A static Holstein distortion of the infinite-U Hubbard model on a chain with four-rings and eight sites per cell at n = 3/4

Spin-½ electrons move on an infinite one-dimensional lattice with sites A, B, C, D, E, F, G and L in each cell, and the operators c are projected so that no site is doubly occupied. Each cell's bonds, with the far end's cell offset in brackets, are of four types:
  α: A–C, B–C, E–G, F–G
  β: A–F, E–B(1)
  γ: C–D, G–L
  δ: C–G, G–C(1)
Coordination numbers are 2 for A, B, E and F, 5 for C and G, and 1 for D and L.

  H = −Σ_bonds t T_ij,

with T_ij = Σ_σ (c†_iσ c_jσ + h.c.) and n_i = n_i↑ + n_i↓. Here t = 1. There are n = 3/4 electrons per site, or 6 per cell, and e is the ground-state energy per site. A static distortion adds u n_i to H on A and F, and subtracts it on B and E, at an elastic cost Ku² per site, with |u| ≤ 4. For which K does the minimum of Φ = e(u) + Ku² provably lie at u ≠ 0, and where?

Bounds on e, Φ and |u| are rounded outwards (lower ones down, upper ones up), and the limits on K down; a tiny safety margin can shift even round values. Gaps come from the printed numbers.

Lower bounds come from Anderson's argument. In a symmetry-averaged state equivalent terms have equal means, so one cell of H − μ Σ n_i has the same mean as any cluster operator h with the same total coefficient for each type of term. That mean is at least the lowest level of h over all particle numbers, or the sum of these if several clusters share h. The equivalent sites are A ~ B ~ E ~ F, C ~ G and D ~ L. At u ≠ 0 only the symmetries that keep the distortion count, so some types split. The coefficients are optimized on the sites A0 C0 D0 F0 G0 (I) and E0 G0 L0 B1 C1 (II), and then on A0 C0 D0 E0 F0 G0 L0 B1 C1, there with T_ij and S_i·S_j allowed on further pairs (S_i the spin at i), in 7 s a point. Sites are named by position, so B1 is site B of cell 1. Upper bounds are from matrix-product states of bond dimension up to 56. The gap between the two is given relative to the energy 0.5337 that the undistorted trial state gains over uncorrelated sites, filled at random. At u = 0 these have energy 0.

At u = 0, with sites numbered from 1 as listed, the coefficients on five sites, at μ = 1.28, round to
  h on I = −1.16 T_12 − 0.9 T_45 − 1.03 T_14 − 1.03 T_23 − 1.03 T_25 − 1.39 n_1 − 1.25 n_4 − 0.9 n_2 − 0.42 n_5 − 1.32 n_3.
  h on II = −1.09 T_12 − 0.85 T_45 − 0.97 T_14 − 0.97 T_23 − 0.97 T_25 − 1.3 n_1 − 1.18 n_4 − 0.84 n_2 − 0.4 n_5 − 1.24 n_3.
With 0, 1, 2, … electrons the lowest levels are about 0.00, −3.28, −5.45, −6.542, −6.543, −5.28 on I; 0.00, −3.09, −5.12, −6.153, −6.152, −4.96 on II. The proved minima give e ≥ [−6.5429 − 6.1526 + 1.28 × 6]/8 ≥ −0.6270. A separate certificate, not shown, has less rounded coefficients, and its own minima over all particle numbers give −0.6269.

At u = 2, the coefficients on five sites, at μ = 2.62, round to
  h on I = −1.27 T_12 − 0.73 T_45 − T_14 − 2 T_23 − T_25 − 0.62 n_1 − 0.62 n_4 − 1.73 n_2 − 0.95 n_5 − 5.24 n_3.
  h on II = −T_12 − T_45 − T_14 − T_25 − 4.62 n_1 − 4.62 n_4 − 1.28 n_2 − 1.28 n_5.
The levels are about 0.00, −6.24, −8.88, −10.382, −10.382, −9.16 on I; 0.00, −5.90, −9.95, −11.797, −11.800, −11.800 on II. The proved minima give e ≥ [−10.3823 − 11.8001 + 2.62 × 6]/8 = −0.8078. A separate certificate with less rounded coefficients gives −0.8075.

The table's other lower bounds, including all those on 9 sites, come from separate certificates that are not shown. Unless stated otherwise, what follows uses the better lower bound in each row.
u | lower bound, 5 sites | lower bound, 9 sites | upper bound | gap
0 | −0.6269 | −0.5502 | −0.5337 | 3.1%
0.25 | −0.6334 | −0.5563 | – | –
0.5 | −0.6508 | −0.5706 | −0.5537 | 3.2%
1 | −0.7001 | −0.6171 | −0.5993 | 3.3%
1.5 | −0.7524 | −0.6759 | −0.6586 | 3.2%
2 | −0.8075 | −0.7431 | −0.7270 | 3.0%
2.5 | −0.8710 | −0.8183 | −0.8042 | 2.6%
3 | −0.9439 | −0.9019 | −0.8905 | 2.1%
4 | −1.1199 | −1.0951 | – | –

The lattice distorts if some trial state has Φ below the lower bound at u = 0:
  u = 0.5: (−0.5502 + 0.5537)/0.5² proves it for K < 0.014
  u = 1: (−0.5502 + 0.5993)/1² proves it for K < 0.049
  u = 1.5: (−0.5502 + 0.6586)/1.5² proves it for K < 0.048
  u = 2: (−0.5502 + 0.7270)/2² proves it for K < 0.044
  u = 2.5: (−0.5502 + 0.8042)/2.5² proves it for K < 0.040
  u = 3: (−0.5502 + 0.8905)/3² proves it for K < 0.037
So u ≠ 0 for every K < 0.049. The bound from five sites would reach K < 0.029. If the trial energy at u = 0 were exact, the limit would be 0.080.

A symmetry reverses u, and e is concave in u since H is linear in it. So between grid points e lies above the chords of the lower bounds. At K = 0.039 the best trial state has Φ ≤ −0.7270 + 0.039 × 2² ≤ −0.5710.
range of u | slope of the chord | Φ is at least | verdict
0 to 0.25 | −0.0244 | −0.5539 | excluded
0.25 to 0.5 | −0.0572 | −0.5609 | excluded
0.5 to 1 | −0.093 | −0.5781 | possible
1 to 1.5 | −0.1176 | −0.5882 | possible
1.5 to 2 | −0.1344 | −0.5901 | possible
2 to 2.5 | −0.1504 | −0.5871 | possible
2.5 to 3 | −0.1672 | −0.5746 | possible
3 to 4 | −0.1932 | −0.5509 | excluded
Solving for the crossings, and rounding outwards, leaves 0.72 ≤ |u| ≤ 2.62.

At K = 0.027, u = 3 gives Φ ≤ −0.6475, which leaves 2.38 ≤ |u| ≤ 4. At K = 0.08, u = 0 gives Φ ≤ −0.5337, which leaves |u| ≤ 1.08. At K = 0.2, u = 0 gives Φ ≤ −0.5337, which leaves |u| ≤ 0.4.